The one-dimensional soft-Coulomb model of [Li–He]⁺

Four electrons on a continuous line repel by w(r) = 1/√(r² + 0.25), in atomic units. Fixed nuclei of charges 3 and 2 at x = −1 and 1 attract each with v(x) = −3/√((x + 1)² + 0.25) − 2/√((x − 1)² + 0.25). E is the lowest singlet. Nuclear repulsion is not included.

Bounds, including those on v and orbital energies, are rounded outwards (lower ones down, upper ones up). Gaps come from the printed numbers.

Cutting the line at ±7 with Neumann conditions can only lower E, and v ≥ −0.748 outside. With one, two, three or four electrons out there, their repulsion dropped and the rest bounded as below, the energy is at least −12.307 − 0.748 = −13.055, −9.431 − 2 × 0.748 = −10.927, −5.352 − 3 × 0.748 = −7.596 or −4 × 0.748 = −2.992. So a lower bound for |x| < 7 holds on the whole line, up to −13.055.

At the nuclei, v(−1) = −6 − 2/√4.25 = −6.970 and v(1) = −3/√4.25 − 4 = −5.455. Inside the cuts, orbitals 1 to 5 have energies of at least −5.352, −4.215, −2.887, −1.966, −1.398. Dropping w gives E ≥ −2 × 5.352 − 2 × 4.215 = −19.134.

A preliminary trial state gives E ≤ −14.02. Bazley's inequality w ≥ P[P(w + c)⁻¹P]⁻¹P − c holds for any projection P and shift c > 0. If P keeps the orbital products with energy under the cutoff −14.02 + 6c, all others stay at or above −14.02, and a finite matrix gives the bound. Projected singly, the pairs in the orbitals (1,1,2,2), even or odd under exchange, would trade means for harmonic means:
pair | number | ⟨w⟩ | 1/⟨1/(w + 0.2)⟩ − 0.2
(1,1) even | 1 | 1.387 | 1.222
(1,2) odd | 3 | 0.748 − 0.125 ≈ 0.623 | 0.561
(1,2) even | 1 | 0.748 + 0.125 ≈ 0.873 | 0.691
(2,2) even | 1 | 1.219 | 0.962
First order is about −19.134 + 1.387 + 3 × 0.623 + 0.873 + 1.219 ≈ −13.786. The cutoff −12.82 keeps 60 singlets and gives −14.121. The best trial state's main configurations in the first eight orbitals have these uncertified weights.
orbitals | energy | in that matrix's lowest state | in the best trial state
(1,1,2,2) | −2 × 5.352 − 2 × 4.215 = −19.134 | 0.8998 | 0.8916
(1,1,2,4) | −2 × 5.352 − 4.215 − 1.966 = −16.885 | 0.0427 | 0.0464
(1,2,2,3) | −5.352 − 2 × 4.215 − 2.887 = −16.669 | 0.0270 | 0.0271
(1,1,2,3) | −2 × 5.352 − 4.215 − 2.887 = −17.806 | 0.0232 | 0.0230
(1,2,2,4) | −5.352 − 2 × 4.215 − 1.966 = −15.748 | 0.0020 | 0.0027
(1,1,2,5) | −2 × 5.352 − 4.215 − 1.398 = −16.317 | 0.0017 | 0.0020
(1,1,3,3) | −2 × 5.352 − 2 × 2.887 = −16.478 | 0.0012 | 0.0016
all others | – | 0.0024 | 0.0056

Rayleigh–Ritz with walls at ±7 gives upper bounds, and gaps are relative to w's effect, 5.10.
c | cutoff | Neumann states | lower | upper | gap | time
0.2 | −12.82 | 60 | −14.121 | −14.025 | 1.9% | 0.096 s
0.5 | −11.02 | 158 | −14.079 | −14.033 | 0.90% | 0.14 s
1 | −8.02 | 551 | −14.056 | −14.037 | 0.37% | 0.38 s
1.5 | −5.02 | 1459 | −14.0475 | −14.0390 | 0.17% | 1.8 s
So −14.0475 ≤ E ≤ −14.0390. Removing electrons in turn (the least spin is lowest, by Lieb–Mattis) leaves [Li–He]²⁺ in [−12.3014, −12.2970], costing 1.7376 to 1.7505, then [Li–He]³⁺ in [−9.43086, −9.43083], costing 2.86614 to 2.87057, then [Li–He]⁴⁺ in [−5.35150, −5.35149], costing 4.07933 to 4.07937.

Moving the two nuclei gives:
distance | nuclear repulsion | that plus E
1 | 6w(1) = 5.3666 | [−10.264, −10.240]
1.5 | 6w(1.5) = 3.7947 | [−10.947, −10.926]
2 | 6w(2) = 2.91043 | [−11.1371, −11.1285]
2.5 | 6w(2.5) = 2.3534 | [−11.209, −11.178]
3.5 | 6w(3.5) = 1.6971 | [−11.218, −11.186]